Casimir inequalities for a spin-½ Heisenberg strip with three sites and one pentagon per cell

Each cell n ∈ ℤ has spins aₙ, bₙ and cₙ of length ½ (ħ = 1), and

H = Σₙ [2 (aₙ·cₙ + bₙ·aₙ₊₁ + cₙ·bₙ₊₁) + aₙ·aₙ₊₁].

Bound the ground-state energy per cell, e, in exact rationals by adding angular momenta.

Bounds and percentage ranges are rounded outwards (lower ends down, upper ends up), but a fraction's decimal after ≈ is rounded to the nearest. The gap and percentages come from the printed bounds.

Averaged over n, let x = ⟨aₙ·cₙ + bₙ·aₙ₊₁⟩/2, y = ⟨aₙ·aₙ₊₁⟩ and z = ⟨cₙ·bₙ₊₁⟩, so that e = 4x + y + 2z. A block here is two groups of spins, with one coupling inside each and one between them. The pairs in a group of total length A add up to [A(A + 1) − Σs(s + 1)]/2, and groups of lengths A ≥ B have a scalar product in [−B(A + 1), AB]. A block's lowest level, averaged over its images under the lattice's symmetries, is a linear inequality on the means, and a linear program combines these.

Single bonds give x ≥ −3/4, y ≥ −3/4 and z ≥ −3/4, so e ≥ −3 − 3/4 − 3/2 = −21/4 = −5.25.

Blocks of three spins:
- a₂·(b₁ + c₂) ≥ −½×(1 + 1), so x ≥ −1/2 (the last optimum had −3/4).
- c₁·(a₁ + b₂) ≥ −½×(1 + 1), so x + z ≥ −1 (was −3/2).
- a₂·(a₁ + a₃) ≥ −½×(1 + 1), so y ≥ −1/2 (was −3/4).
Then e = 2x + 2(x + z) + y ≥ −1 − 2 − 1/2 = −7/2 = −3.5. An optimal point is x = −1/2, y = −1/2, z = −1/2.

Blocks of four spins:
- a₂·(a₁ + b₁ + c₂) ≥ −½×(3/2 + 1), so 2x + y ≥ −5/4 (was −3/2).
Then e = (2x + y) + 2(x + z) ≥ −5/4 − 2 = −13/4 = −3.25. An optimal point is x = −5/12, y = −5/12, z = −7/12. Such blocks of five or six gain nothing in x, y and z alone.

Bring in the uncoupled p = ⟨aₙ·bₙ + cₙ·aₙ₊₁⟩/2, q = ⟨bₙ·cₙ₊₁⟩ and r = ⟨aₙ·cₙ₊₁ + bₙ·aₙ₊₂⟩/2, which must cancel in the end:
- With a₁ + b₁ + c₂ of length ½ or 3/2, 3 a₂·(a₁ + b₁ + c₂) + a₁·b₁ + a₁·c₂ + b₁·c₂ is at least −9/4 − 3/4 = −3 or −15/4 + 3/4 = −3, so 6x + 3y + p + q + r ≥ −3.
- With c₁ + b₂ of length 0 or 1, −2 a₂·(c₁ + b₂) + c₁·b₂ is at least 0 − 3/4 = −3/4 or −1 + 1/4 = −3/4, so z − 4p ≥ −3/4.
- With a₁ + b₁ of length 0 or 1, −2 c₂·(a₁ + b₁) + a₁·b₁ is at least 0 − 3/4 = −3/4 or −1 + 1/4 = −3/4, so p − 2q − 2r ≥ −3/4.
Then e = (1/8)x + (1/3)(6x + 3y + p + q + r) + (15/8)(x + z) + (1/8)(z − 4p) + (1/6)(p − 2q − 2r) ≥ −1/16 − 1 − 15/8 − 3/32 − 1/8 = −101/32 ≈ −3.1563. An optimal point is x = −1/2, y = −5/32, z = −1/2, p = 1/16, q = 1/4, r = 5/32.

All two-group blocks of up to six among seven consecutive spins (ordered a₁, b₁, c₁, a₂, …), with 12 unknowns, give e ≥ −3.1270 from 10 inequalities, a separate certificate that is not printed. The uncoupled p, q and r were picked with hindsight, by trying subsets of the means in this program's certificate.

From above, take products of blocks in which two groups at full length are coupled to their least total spin. The projection theorem gives the moments, and a bond between blocks has their product. Periods of 1, 2 and 3 cells were searched.
- Single spins, repeated every three cells: point a₁, b₁, b₂, c₂, c₃ up and c₁, a₂, a₃, b₃ down. Then x = −1/4, y = (−2×1/4 + 1/4)/3 = −1/12 and z = (−2×1/4 + 1/4)/3 = −1/12, so e ≤ −5/4 = −1.25.
- Pairs, repeated every three cells: couple b₁ with a₂ to a singlet, so that ⟨b₁·a₂⟩ = −3/4; likewise c₁ with b₂; likewise c₂ with b₃; likewise a₃ with c₃; point a₁ up. Then x = (4×0 − 2×3/4)/6 = −1/4, y = 0 and z = (−2×3/4 + 0)/3 = −1/2, so e ≤ −2.
- Up to five spins, repeated every three cells: couple a₁ with c₁ to a singlet, so that ⟨a₁·c₁⟩ = −3/4; likewise b₁ with a₂; likewise c₂ with b₃; couple b₂ + c₃ (spin 1) with a₃ to total spin ½, pointing up, so that, for example, ⟨b₂·a₃⟩ = −1/2, ⟨bᶻ₂⟩ = 1/3 and ⟨aᶻ₃⟩ = −1/6. Then x = (−2×3/4 + 2×0 − 2×1/2)/6 = −5/12, y = 0 and z = (2×0 − 3/4)/3 = −1/4, so e ≤ −13/6 ≈ −2.1667.

Numerically, weighted clusters of 13 spins certify e ≥ −2.792 (0.7 s for the best cluster tried), and a matrix-product state of bond dimension 32 certifies e ≤ −2.682 (3 s). The gap between the rational bounds −3.1270 (from all two-group blocks) and −13/6 is 0.960, about 36% of |e| ≈ 2.682. By the numerical bounds, the rational lower bound's own error is 34 to 47% of that gap.

The matrix-product state has x = −0.4350, y = −0.0572, z = −0.4425, p = 0.0179, q = 0.1786 and r = 0.0345 (uncertified). Its excess over −101/32 is the sum of each inequality's slack times its multiplier:

inequality | slack | multiplier | product
x ≥ −1/2 | 0.0650 | 1/8 | 0.0081
6x + 3y + p + q + r ≥ −3 | 0.4494 | 1/3 | 0.1498
x + z ≥ −1 | 0.1225 | 15/8 | 0.2297
z − 4p ≥ −3/4 | 0.2359 | 1/8 | 0.0295
p − 2q − 2r ≥ −3/4 | 0.3417 | 1/6 | 0.0570

These products, from the rounded means, add up to 0.4741.

With coupling J on the x and z bonds, e = 2Jx + y + Jz. Keep to coupled pairs. Other blocks then matter too:
- a₂·(a₁ + b₁ + a₃) ≥ −½×(3/2 + 1), so x + 2y ≥ −5/4.
- a₂·(a₁ + b₁ + c₂ + a₃) ≥ −½×(2 + 1), so x + y ≥ −3/4.

J | optimal x, y, z | e ≥
0 to 1 | −1/4, −1/2, −3/4 | −1/2 − (5/4)J
1 to 4 | −1/2, −1/4, −1/2 | −1/4 − (3/2)J